Relaxation rate of a facilitated spin chain with a softened constraint

In equilibrium the sites of an infinite chain independently hold 0 or 1, with probabilities 1/5 and 4/5. Site i is redrawn at rate 1 if at least one of the sets {i − 1, i + 1, i + 2}, {i − 1, i + 1, i + 3} and {i + 1, i + 2, i + 3} holds only 1's, and at rate 1/10 otherwise. Bound the generator's gap Δ.

All bounds are rounded outwards (lower ones down, upper ones up). The percentage width comes from the printed bounds, as does the percentage after “at least”, which is rounded down.

Minus the generator is H = Σhᵢ, where hᵢ = g(1 − average over site i), and the rate g depends on the context, which is written with a dot for that site. Comparison with independent sites gives Δ ≥ 1/10.

On 2 free sites (in parentheses) between fixed ones, the nonzero blocks of H are
0(00,01,10,11)000 (and 6 more with this spectrum): [[8,−4,−4,0], [−1,5,0,−4], [−1,0,5,−4], [0,−1,−1,2]]/50, eigenvalues 0, 1/10 (×2), 1/5
0(00,01,10,11)101 (and 3 more with this spectrum): [[8,−4,−4,0], [−1,5,0,−4], [−1,0,41,−40], [0,−1,−10,11]]/50, characteristic polynomial x(10x − 1)(500x² − 600x + 91), eigenvalues 0, 1/10, (30 − √445)/50, (30 + √445)/50
0(00,01,10,11)110 (and 2 more with this spectrum): [[8,−4,−4,0], [−1,41,0,−40], [−1,0,41,−40], [0,−10,−10,20]]/50, characteristic polynomial x(50x − 41)(50x² − 69x + 10), eigenvalues 0, 0.165, 41/50, 1.22
0(00,01,10,11)111 (and 1 more with this spectrum): [[44,−40,−4,0], [−10,50,0,−40], [−1,0,41,−40], [0,−10,−10,20]]/50, characteristic polynomial x(x − 1)(50x² − 105x + 46), eigenvalues 0, (21 − √73)/20, 1, (21 + √73)/20

On 3 free sites, the slowest blocks of H are
0(000,001,010,011,100,101,110,111)000 (and 1 more with this spectrum): [[12,−4,−4,0,−4,0,0,0], [−1,9,0,−4,0,−4,0,0], [−1,0,9,−4,0,0,−4,0], [0,−1,−1,6,0,0,0,−4], [−1,0,0,0,9,−4,−4,0], [0,−1,0,0,−1,6,0,−4], [0,0,−1,0,−1,0,6,−4], [0,0,0,−1,0,−1,−1,3]]/50, eigenvalues 0, 1/10 (×3), 1/5 (×3), 3/10
0(000,001,010,011,100,101,110,111)010 (and 3 more with this spectrum): [[12,−4,−4,0,−4,0,0,0], [−1,9,0,−4,0,−4,0,0], [−1,0,9,−4,0,0,−4,0], [0,−1,−1,6,0,0,0,−4], [−1,0,0,0,9,−4,−4,0], [0,−1,0,0,−1,42,0,−40], [0,0,−1,0,−1,0,6,−4], [0,0,0,−1,0,−10,−1,12]]/50, characteristic polynomial x(10x − 1)²(5x − 1)²(6250x³ − 9375x² + 3275x − 312), eigenvalues 0, 1/10 (×2), 0.163, 1/5 (×2), 0.293, …

Upper bounds. A test function Σₓe^(ikx)uₓ gives Δ ≤ f/S, its Dirichlet form over its variance, per site. Below, [w] is 1 where the string w occurs and 0 elsewhere. For u = [00] at k = 0, f sums probability × rate × |change|² over one direction of each move that contributes: 0(1→0)0 4/125 × 1/50 × 4; 0(1→0)10 16/625 × 1/50 × 1; 0(1→0)110 64/3125 × 1/50 × 1; 0(1→0)111 256/3125 × 1/5 × 1; 1(1→0)0 16/125 × 1/50 × 1. S is the Fourier sum of the covariances at all distances, and both come from unrounded values. The best few distinct bounds from each length of string, with k the best multiple of π/2 or π/3 for each u:
u | mean | covariance at distance 0, 1, … | k | S | f | Δ ≤
[0] | 1/5 | 4/25 | 0 | 4/25 | 0.11922 | 0.746
[00] | 1/25 | 24/625, 4/625 | 0 | 32/625 | 1752/78125 | 219/500
[10] | 4/25 | 84/625, −16/625 | π | 116/625 | 0.1096 | 0.591
[000] | 1/125 | 124/15625, 24/15625, 4/15625 | 0 | 36/3125 | 0.00543 | 0.472
[100] | 4/125 | 484/15625, −16/15625, −16/15625 | π/2 | 516/15625 | 0.01776 | 0.538
[0000] | 1/625 | 0.00160, 0.000317, 24/390625, 4/390625 | 0 | 928/390625 | 2496/1953125 | 78/145
[00000] | 1/3125 | 0.000320, 0.0000639, 0.0000127, 2.46×10⁻⁶, … | 0 | 0.000479 | 0.000294 | 0.614
[000000] | 1/15625 | 0.0000640, 0.0000128, 2.56×10⁻⁶, 5.08×10⁻⁷, … | 0 | 0.00009594 | 0.00006647 | 0.693
Optimizing u on 2, 3, 7, 9 sites (2, 4, 64, 256 parameters, 0.5 s) gives Δ ≤ 0.425, 0.388, 0.329, 0.326 at k = 0.

Lower bounds. Let εₘ be the least nonzero level of m consecutive terms with the worst fixed boundary. Terms more than 3 apart commute, so their products are ≥ 0, and ‖h‖ ≤ 1. Squaring the block and adding its translates, as Knabe did, then gives Δ ≥ (mεₘ − 3²)/(m − 3), which no length below makes positive. More flexibly, a semidefinite program makes Σᵢⱼhᵢhⱼ/(m − |i − j|) − γΣhᵢ/m + Y⊗1 − 1⊗Y ≥ 0 on the block, where Y acts on the excited states of m − 1 terms, within each class of strings that they connect. Over all translates Y cancels and only distant products are missing, so H² ≥ γH and Δ ≥ γ.
m | largest matrix | εₘ ≥ | that boundary | unknowns in Y | γ | seconds
4 | 16 | 1/10 | 0…000 | 448 | 0.208 | 0.2
5 | 32 | 1/10 | 0…000 | 1920 | 0.272 | 2
6 | 64 | 1/10 | 0…000 | 7936 | 0.306 | 83
7 | 128 | 0.099999 | 0…000 | – | not run | 0.2
8 | 256 | 0.099999 | 0…000 | – | not run | 0.6

What mattered at m = 5. Each version of that inequality is limited by a worst block state (uncertified), whose products at distance 0, 1, … add up to about the best γ, in units of its energy. With Y = 0 it has 67, 9, 8, 14, 2% of its energy on successive terms, whereas Y forces equal shares.
version | % of its energy in the leading contexts | products by distance | γ
Y = 0 | 0·111: 53, 1·111: 21, 0·110: 7, 0·011: 5, the rest: 14 | 0.7793, −0.1503, −0.1906, −0.4043, 0.0205 | 0.0546
no products beyond distance 3 | 0·110: 22, 1·011: 14, 0·010: 10, 0·011: 9, the rest: 45 | 0.193, 0.008, −0.003, 0.016 | 0.213
full | 0·110: 14, 0·111: 11, 1·100: 9, 0·100: 8, the rest: 58 | 0.243, −0.019, −0.003, 0.015, 0.037 | 0.272

So 0.306 ≤ Δ ≤ 0.326, a width of 6.1% of the upper bound. The level ε₈ ≤ 0.100001, with ≈0, ≈0, ≈0, ≈0, ≈0, ≈0, 29, 71% of its energy on successive terms (averaged over its degenerate states), lies at least 67% below Δ: the ends put it inside the bulk gap.